Contact forces on a line: energy bounds for AAABC with masses 3 : 4 : 2

Particles on a continuous line, at zero total momentum, have H = Σpᵢ²/2mᵢ − Σgᵢⱼ δ(xᵢ − xⱼ), with ħ = 1, masses m_A = 3, m_B = 4 and m_C = 2, and couplings g_AA = −1, g_AB = 3, g_AC = 2 and g_BC = 3. Like particles are bosons. Bound the bottom E of the spectrum of AAABC, and test its stability.

Bounds given as decimals are rounded outwards (lower ones down, upper ones up), and decimal values of ε down. Percentages come from the printed numbers.

Pairs. If the kinetic energy is shared out as Σaᵢⱼpᵢⱼ², with pᵢⱼ conjugate to xᵢ − xⱼ, each attractive pair contributes at least −g²/4a. With μ the reduced mass, the naive a = 1/(8μ) drops the pairs' overall motion, and Hall and Post's a = (mᵢ + mⱼ)/(2μΣm) does not. Their optimized version also mixes spectators' momenta into each pᵢⱼ (particles are numbered alphabetically). Percentages are gaps to the best upper bound, relative to its size.
The attractive pairs AB, AC and BC get a = (7/96, 5/48, 3/32) and E ≥ 3 × (−216/7) + 3 × (−48/5) − 24 = −5088/35 (239%), or a = (49/360, 5/36, 3/20) and E ≥ 3 × (−810/49) + 3 × (−36/5) − 15 ≥ −86.20 (101%). With p₁₄ = (p₁ − p₄)/2 − (19/74)(p₂ + p₃) − (43/222)p₅, p₁₅ = (p₁ − p₅)/2 − (17/302)(p₂ + p₃) − (3/302)p₄ and p₄₅ = (p₄ − p₅)/2 + (5/27)(p₁ + p₂ + p₃), the shares can be a = (0.20533, 0.15848, 0.20301), rounded down, and E ≥ −62.89 (46%).

Orderings. Cut space into the orderings of the particles, and split each contact's g into shares y and y′ for the two orderings that meet there. In one ordering, give the particles numbers u that step up by y from left to right. Completing the squares |∂ᵢΨ + 2mᵢuᵢΨ|², with Σmu shifted to 0, absorbs those shares and leaves the energy ε = −2[Σmu² − (Σmu)²/Σm], so E ≥ min ε. One choice is y = g/2. Another is Barta's, 2mᵢuᵢ = −∂ᵢ ln ψ for ψ = exp(−Σκᵢⱼ|xᵢ − xⱼ|) with κ = μg, and then ε is ψ's local energy. Mirror images are counted together.
Here κ = −3/2 (AA), 36/7 (AB), 12/5 (AC) and 4 (BC).
ordering | ε for y = g/2 | 2mu from ψ | its ε
AAABC | −126/5 | −159/35, −264/35, −369/35, 80/7, 56/5 | −79.14
AAACB | −126/5 | −159/35, −264/35, −369/35, 16/5, 136/7 | −81.20
AABAC | −862/15 | −159/35, −264/35, 8/7, −9/35, 56/5 | −44.46
AABCA | −324/5 | −159/35, −264/35, 8/7, 32/5, 159/35 | −26.77
AACAB | −808/15 | −159/35, −264/35, −8/5, −201/35, 136/7 | −66.25
AACBA | −324/5 | −159/35, −264/35, −8/5, 64/7, 159/35 | −27.46
ABAAC | −637/15 | −159/35, −64/7, 96/35, −9/35, 56/5 | −46.52
ABACA | −1402/15 | −159/35, −64/7, 96/35, 32/5, 159/35 | −28.83
ACAAB | −502/15 | −159/35, −32/5, −96/35, −201/35, 136/7 | −67.62
BAAAC | −54/5 | −136/7, 201/35, 96/35, −9/35, 56/5 | −85.31
Halving is limited by ABACA, where u = (0, 3/2, 3, 4, 5) and E ≥ −2[143 − 38²/15] = −1402/15 (118%). Barta's choice is limited by BAAAC, and gives E ≥ −85.31 (99%).

Best shares. Maximizing min ε, with y + y′ ≥ g at each contact, is a convex problem, whose solution is rounded here. The last column compares its multipliers with the orderings' probabilities in the best one-term trial state, each rounded so that they add up to 1.
ordering | y | ε | probability
AAABC | −0.5, −0.5, 2.27, 1.45 | −45.17 | 0.109 / 0.076
AAACB | −0.5, −0.5, 1.69, 1.55 | −45.00 | 0.068 / 0.045
AABAC | −0.5, 1.31, 0.73, 1.91 | −45.15 | 0.124 / 0.117
AABCA | −0.5, 1.58, 1.47, 0.09 | −45.21 | 0.134 / 0.173
AACAB | −0.5, 0.68, 0.31, 2.22 | −45.19 | 0.077 / 0.060
AACBA | −0.5, 0.89, 1.53, 0.78 | −45.10 | 0.119 / 0.150
ABAAC | 0.44, 1.69, −0.5, 2.14 | −45.10 | 0.107 / 0.110
ABACA | 0.59, 1.42, 1.11, −0.14 | −45.18 | 0.122 / 0.161
ACAAB | −0.19, 1.32, −0.5, 2.41 | −45.32 | 0.076 / 0.064
BAAAC | 2.56, −0.5, −0.5, 2.19 | −45.23 | 0.064 / 0.044
So E ≥ −45.32, and with six decimals in y, E ≥ −45.16 (5.2%, 0.1 s).

Upper bounds. The state exp(−Σ c × gap between neighbours) is continuous if each rate c depends only on the two groups that the gap separates, and an ordering then has weight Π1/c, as does its mirror image.
Barta's ψ has c = 159/35 (A|AABC), 136/7 (B|AAAC), 56/5 (C|AAAB), 423/35 (AA|ABC), 479/35 (AB|AAC), 383/35 (AC|AAB) and 792/35 (BC|AAA), and the weighted mean of its unrounded ε gives E ≤ −39.46. Rates (6.8, 17, 10, 14, 15, 13, 20) give −42.51, and a sum of six such terms gives −42.94 (5.1 s).

Result. The same method bounds the fragments, whose energies are the break-up thresholds. For the whole cluster, −45.16 ≤ E ≤ −42.94. The thresholds obey E(AABC) ≥ −33.95, E(ABC) + E(AA) ≥ −20.76, E(AAAB) ≥ −19.20 and E(AAB) + E(AC) ≥ −16.49, and the rest are no lower than the last, so AAABC is stable by at least 8.9.